What does it cost to align the spins of Au¹⁶⁺?

The gold ion Au¹⁶⁺ has 63 electrons and a fixed nucleus, with H = Σᵢ(−½∇ᵢ² − 79/rᵢ) + W (continuum, nonrelativistic, atomic units), where W sums 1/rᵢⱼ over 1953 pairs. Bound the lowest energy E(S) at total spin S = 1/2, 11/2, 19/2, 29/2, 39/2, 47/2, 53/2, 61/2 and 63/2, and compare it with the ground state's, E₀.

Bounds, including those on the percentage cost of full polarization, are rounded outwards (lower ones down, upper ones up). Gaps and percentages come from the printed numbers.

The Hartree–Fock determinant [Kr] 4d¹⁰ 4f¹⁴ 5s² 5p ²P° gives E₀ ≤ −17779. A multiplet of spin S or more has a component with 63/2 + S electrons up and 63/2 − S down, which fill levels separately. Without W, shell n holds n² of each at −3120.5/n²:

S | up, by shell | down, by shell | Σ 1/(2n²) | E(S) ≥
1/2 | 1 + 4 + 9 + 16 + 2 | 1 + 4 + 9 + 16 + 1 | 203/50 | −25339
11/2 | 1 + 4 + 9 + 16 + 7 | 1 + 4 + 9 + 12 | 803/200 | −25058
19/2 | 1 + 4 + 9 + 16 + 11 | 1 + 4 + 9 + 8 | 397/100 | −24777
29/2 | 1 + 4 + 9 + 16 + 16 | 1 + 4 + 9 + 3 | 3131/800 | −24426
39/2 | 1 + 4 + 9 + 16 + 21 | 1 + 4 + 7 | 857/225 | −23772
47/2 | 1 + 4 + 9 + 16 + 25 | 1 + 4 + 3 | 11/3 | −22884
53/2 | 1 + 4 + 9 + 16 + 25 + 3 | 1 + 4 | 85/24 | −22104
61/2 | 1 + 4 + 9 + 16 + 25 + 7 | 1 | 223/72 | −19330
63/2 | 1 + 4 + 9 + 16 + 25 + 8 | 0 | 47/18 | −16296

This already excludes S = 63/2 for the ground state. Smearing the 63 electrons to Gaussians of width s lowers their repulsion, and their difference from a screening charge (charges q shaped like exp(−r²/a²)) has a positive Coulomb energy. Dropping that square gives Onsager's inequality W ≥ Σᵢu(rᵢ) − D, with u(r) = maxₛ[Σq erf(r/√(a² + s²))/r − 1/(√(2π)s)] and D = ΣΣqq′/√(π(a² + a′²)). That leaves independent electrons, whose lowest levels we add up. In −½∇² − 79/r + u with no condition on the spin, (q, a) = (1.9, 0.019), (6.8, 0.058), (17.1, 0.15), (36.4, 0.41) gives D ≤ 6231.36 and, per electron, the lower bounds 1s² −2723.64, 2s² −470.20, 2p⁶ −454.21, 3s² −121.67, 3p⁶ −113.83, 3d¹⁰ −98.83, 4s² −36.71, 4p⁶ −33.23, 4d¹⁰ −26.70, 4f¹⁴ −17.80, 5s² −15.56, 5p −14.23, so E₀ ≥ −11861.91 − 6231.36 ≥ −18094.

Refitting the screening for each S, and taking a determinant of that spin, brackets each excitation energy:

S | determinant | E(S) ≤ | E(S) ≥ | E(S) − E₀
1/2 | [Kr] 4d¹⁰ 4f¹⁴ 5s² 5p | −17779 | −18094 | 0 to 315
11/2 | [Kr] 4d¹⁰ 4f¹⁰ 5s 5p³ 5d³ | −17758 | −18068 | 0 to 336
19/2 | [Kr] 4d⁹ 4f⁷ 5s 5p³ 5d⁵ 5f² | −17715 | −18017 | 0 to 379
29/2 | [Ar] 3d¹⁰ 4s² 4p⁵ 4d⁵ 4f⁷ 5s 5p³ 5d⁵ 5f⁷ | −17606 | −17897 | 0 to 488
39/2 | [Ar] 3d⁸ 4s 4p³ 4d⁵ 4f⁷ 5s 5p³ 5d⁵ 5f⁷ 5g 6s 6p³ | −17308 | −17580 | 199 to 786
47/2 | [Ne] 3s² 3p⁵ 3d⁵ 4s 4p³ 4d⁵ 4f⁷ 5s 5p³ 5d⁵ 5f⁷ 5g⁵ 6s 6p³ | −16855 | −17105 | 674 to 1239
53/2 | [Ne] 3s 3p³ 3d⁵ 4s 4p³ 4d⁵ 4f⁷ 5s 5p³ 5d⁵ 5f⁷ 5g⁸ 6s 6p³ | −16459 | −16689 | 1090 to 1635
61/2 | 1s² 2s 2p³ 3s 3p³ 3d⁵ 4s 4p³ 4d⁵ 4f⁷ 5s 5p³ 5d⁵ 5f⁷ 5g⁹ 6s 6p³ 6d³ | −14454 | −14631 | 3148 to 3640
63/2 | 1s 2s 2p³ 3s 3p³ 3d⁵ 4s 4p³ 4d⁵ 4f⁷ 5s 5p³ 5d⁵ 5f⁷ 5g⁹ 6s 6p³ 6d⁴ | −11646 | −11794 | 5985 to 6448

Here are the certificates for four of these rows. For S = 29/2, (q, a) = (3, 0.024), (10.8, 0.081), (23.8, 0.22), (25.1, 0.67) and D ≤ 5696.20 (the unrounded sum of self-energies near 150, 574, 1027, 375 and cross terms near 433, 364, 127, 1237, 453, 956). For S = 39/2, (q, a) = (2.8, 0.023), (9.4, 0.075), (23, 0.21), (27.3, 0.72) and D ≤ 5304.91 (the unrounded sum of self-energies near 136, 470, 1005, 413 and cross terms near 379, 344, 120, 1094, 400, 945). For S = 53/2, (q, a) = (2.5, 0.022), (9.3, 0.072), (17.7, 0.23), (32.8, 0.67) and D ≤ 4685.44 (the unrounded sum of self-energies near 113, 479, 543, 641 and cross terms near 348, 216, 138, 771, 511, 925). For S = 63/2, (q, a) = (2.7, 0.036), (9.9, 0.12), (21.2, 0.32), (28.7, 0.76) and D ≤ 3897.77 (the unrounded sum of self-energies near 80.8, 326, 560, 432 and cross terms near 241, 201, 115, 693, 417, 833). Lower bounds on the filled levels:

subshell | S = 29/2 | S = 39/2 | S = 53/2 | S = 63/2
1s | 1↑ 1↓ −2735.80 | 1↑ 1↓ −2747.95 | 1↑ 1↓ −2776.76 | 1↑ −2864.09
2s | 1↑ 1↓ −481.57 | 1↑ 1↓ −493.17 | 1↑ 1↓ −517.67 | 1↑ −561.31
2p | 3↑ 3↓ −465.59 | 3↑ 3↓ −477.49 | 3↑ 3↓ −502.92 | 3↑ −553.19
3s | 1↑ 1↓ −132.46 | 1↑ 1↓ −140.76 | 1↑ −156.09 | 1↑ −173.60
3p | 3↑ 3↓ −124.68 | 3↑ 3↓ −133.23 | 3↑ −149.37 | 3↑ −168.74
3d | 5↑ 5↓ −109.80 | 5↑ 3↓ −119.08 | 5↑ −137.23 | 5↑ −159.15
4s | 1↑ 1↓ −44.56 | 1↑ −49.37 | 1↑ −55.28 | 1↑ −62.03
4p | 3↑ 2↓ −41.05 | 3↑ −45.92 | 3↑ −52.04 | 3↑ −59.30
4d | 5↑ −34.53 | 5↑ −39.55 | 5↑ −46.17 | 5↑ −53.96
4f | 7↑ −25.88 | 7↑ −31.13 | 7↑ −38.72 | 7↑ −46.29
5s | 1↑ −18.17 | 1↑ −20.23 | 1↑ −21.99 | 1↑ −24.59
5p | 3↑ −16.68 | 3↑ −18.68 | 3↑ −20.46 | 3↑ −23.15
5d | 5↑ −13.99 | 5↑ −15.90 | 5↑ −17.69 | 5↑ −20.39
5f | 7↑ −10.69 | 7↑ −12.43 | 7↑ −14.15 | 7↑ −16.50
5g | empty | 1↑ −9.05 | 8↑ −10.04 | 9↑ −11.69
6s | empty | 1↑ −10.32 | 1↑ −10.96 | 1↑ −11.79
6p | empty | 3↑ −9.64 | 3↑ −10.27 | 3↑ −11.11
6d | empty | empty | empty | 4↑ −9.83

So E(29/2) ≥ −12200.45 − 5696.20 ≥ −17897, E(39/2) ≥ −12274.58 − 5304.91 ≥ −17580, E(53/2) ≥ −12002.98 − 4685.44 ≥ −16689 and E(63/2) ≥ −7895.44 − 3897.77 ≥ −11794. As −17580 > −17779, every ground state of Au¹⁶⁺ has S ≤ 37/2. S = 29/2 is not excluded: its determinant is 173 above the best one, but its gap is 291. Between neighbouring rows the bounds prove E(29/2) < E(39/2), E(39/2) < E(47/2), E(47/2) < E(53/2), E(53/2) < E(61/2) and E(61/2) < E(63/2).

Each gap, split by evaluating the steps in the determinant, against its exchange energy X (uncertified):

S | gap | smearing loss | dropped square | the rest | X | gap/X
1/2 | 315 | 136 | 176 | 3 | 327 | 0.96
11/2 | 310 | 134 | 172 | 4 | 324 | 0.96
19/2 | 302 | 131 | 168 | 3 | 321 | 0.94
29/2 | 291 | 125 | 163 | 3 | 318 | 0.92
39/2 | 272 | 116 | 153 | 3 | 310 | 0.88
47/2 | 250 | 105 | 142 | 3 | 301 | 0.83
53/2 | 230 | 96 | 132 | 2 | 300 | 0.77
61/2 | 177 | 71 | 104 | 2 | 277 | 0.64
63/2 | 148 | 54 | 92 | 2 | 258 | 0.57

From S = 1/2 to 63/2 the antiparallel pairs, which no Fermi hole keeps apart, go from 992 to 0, and the smearing loss from 42% to 21% of X. Full polarization costs between 33.6% and 35.7% of the total binding energy.